Barta bounds for the 1sσ level of LiH³⁺ at R = 0.8

An electron in ℝ³ has H = −½Δ − 3/r_A − 1/r_B in atomic units, with A and B fixed 0.8 apart. With ξ = (r_A+r_B)/0.8 and η = (r_B−r_A)/0.8, 1sσ is f(ξ)g(η), where f has no node and g has no node. We enclose its energy E without any integral.

Bounds are rounded outwards (lower ones down, upper ones up). Gaps come from the printed bounds.

The atomic ψ = exp(−3r_A) has Hψ/ψ = −9/2 − 1/r_B, which has no floor. With both cusps, exp(−3r_A − r_B) has Hψ/ψ = −5 − 3cos θ, where AB subtends θ at the electron, so −8 ≤ E ≤ −2.

For E = −(25/8)p², 2r_Ar_B(H−E) acts on fg as the sum of
X = −(ξ²−1)∂² − 2ξ∂ + p²(ξ²−1) − 3.2ξ and Y = −(1−η²)∂² + 2η∂ + p²(1−η²) − 1.6η.
X's lowest eigenvalue α and Y's lowest β grow with p and cancel at 1sσ, so α + β ≥ 0 at some p proves E ≥ −(25/8)p². By Barta's inequality they lie within the ranges of Xf/f and Yg/g for positive trial functions.

From below, take p = 1.363, t = (ξ−1)/(ξ+1) in [0,1), and f = (ξ+1)^(0.174) e^(−1.363ξ)h(t). Then Xf/f has the term (2.726×1.174 − 3.2)ξ ≥ 0.000324, and the rest is −0.6483 − 0.0303t − [t(1−t)²h″ + (1 − 7.104t + 0.652t²)h′]/h. Put h = exp(∫v dt) with v = 0.005. That makes the rest
−0.6533 + 0.0052t − 0.0032t² − (3×10⁻⁵)t³,
whose turning and end values are −0.6533 at t = 0, −0.6512 at 0.81 and −0.6513 at 1. Adding the ξ term's 0.000324, α ≥ −0.653.
Put g = exp(∫v dη) with v = 0.919 + 0.328η − 0.119η². Then Yg/g = 1.8578 − 1.6η − 1.8578η² − (1−η²)(1.1726 + 0.3649η − 0.1111η² − 0.0781η³ + 0.0142η⁴) + 2η(0.919 + 0.328η − 0.119η²)
= 0.6852 − 0.1269η + 0.0819η² + 0.2049η³ − 0.1253η⁴ − 0.0781η⁵ + 0.0142η⁶,
whose turning and end values are 0.6560 at η = −1, 0.7386 at −0.53, 0.6567 at 0.41, 0.6680 at 0.82 and 0.6560 at 1. So β ≥ 0.656, α + β ≥ 0.003, and E ≥ −(25/8)(1.363)² ≥ −5.806. Here and below, coefficients are shown rounded, but each step and value uses the exact ones.

From above, take p = 1.355, and f = (ξ+1)^(0.18) e^(−1.355ξ). Then Xf/f has the term (2.71×1.18 − 3.2)ξ ≤ −0.0022, and the rest is −0.6678 − 0.0324t, which runs from −0.6678 at t = 0 to −0.7002 at 1. Adding the ξ term's −0.0022, α ≤ −0.670.
Put g = exp(∫v dη) with v = 0.95 + 0.27η − 0.09η². Then Yg/g = 1.8360 − 1.6η − 1.8360η² − (1−η²)(1.1725 + 0.333η − 0.0981η² − 0.0486η³ + 0.0081η⁴) + 2η(0.95 + 0.27η − 0.09η²)
= 0.6635 − 0.033η − 0.0254η² + 0.2016η³ − 0.1062η⁴ − 0.0486η⁵ + 0.0081η⁶,
whose turning and end values are 0.4200 at η = −1, 0.6674 at −0.19, 0.6557 at 0.34, 0.6670 at 0.84 and 0.6600 at 1. So β ≤ 0.668, α + β ≤ −0.002, and E ≤ −(25/8)(1.355)² ≤ −5.737.

At p = 1.363, α's floor −0.653 becomes −0.679 without the coefficient 0.005. At p = 1.363, β's floor 0.656 becomes −1.19 without the coefficient 0.919, 0.00 without the coefficient 0.328 and 0.41 without the coefficient −0.119. Without (ξ+1)^(0.174), Xf/f would fall like −0.474ξ and give no bound.

Tuning p and the polynomials in the two exponents, of the listed degrees in t and η, gives these bounds on E. It starts from a fit to the finite-difference results below. The slack is how far the floors lie under α and β at the true p.
degrees | lower | upper | gap/(−E) | slack under α, β | time
0, 0 | −16.5 | −3.3 | 229% | 0.03, 2 | 4 ms
0, 1 | −8.01 | −5.58 | 42% | 0.03, 0.7 | 30 ms
1, 2 | −5.97 | −5.70 | 4.7% | 0.0003, 0.1 | 80 ms
1, 3 | −5.798 | −5.754 | 0.76% | 0.0003, 0.01 | 70 ms
2, 4 | −5.7715 | −5.7691 | 0.042% | 7×10⁻⁶, 0.0005 | 80 ms
3, 6 | −5.77071 | −5.77015 | 0.0097% | <10⁻⁶, 0.0001 | 0.1 s
4, 8 | −5.770449 | −5.770431 | 0.00031% | <10⁻⁶, 5×10⁻⁶ | 0.2 s

Finite differences, uncertified, give E ≈ −5.77044 and α = −β ≈ −0.6642. At degree 3, the best Yg/g touches its floor at −1.00 (weight 0.05), 0.42 (weight 0.63) and 1.00 (weight 0.32), the weights being the Lagrange multipliers of the search for the highest floor. As a distribution these have ⟨η⟩ = 0.53 and ⟨η²⟩ = 0.48, against the true 0.53 and 0.47.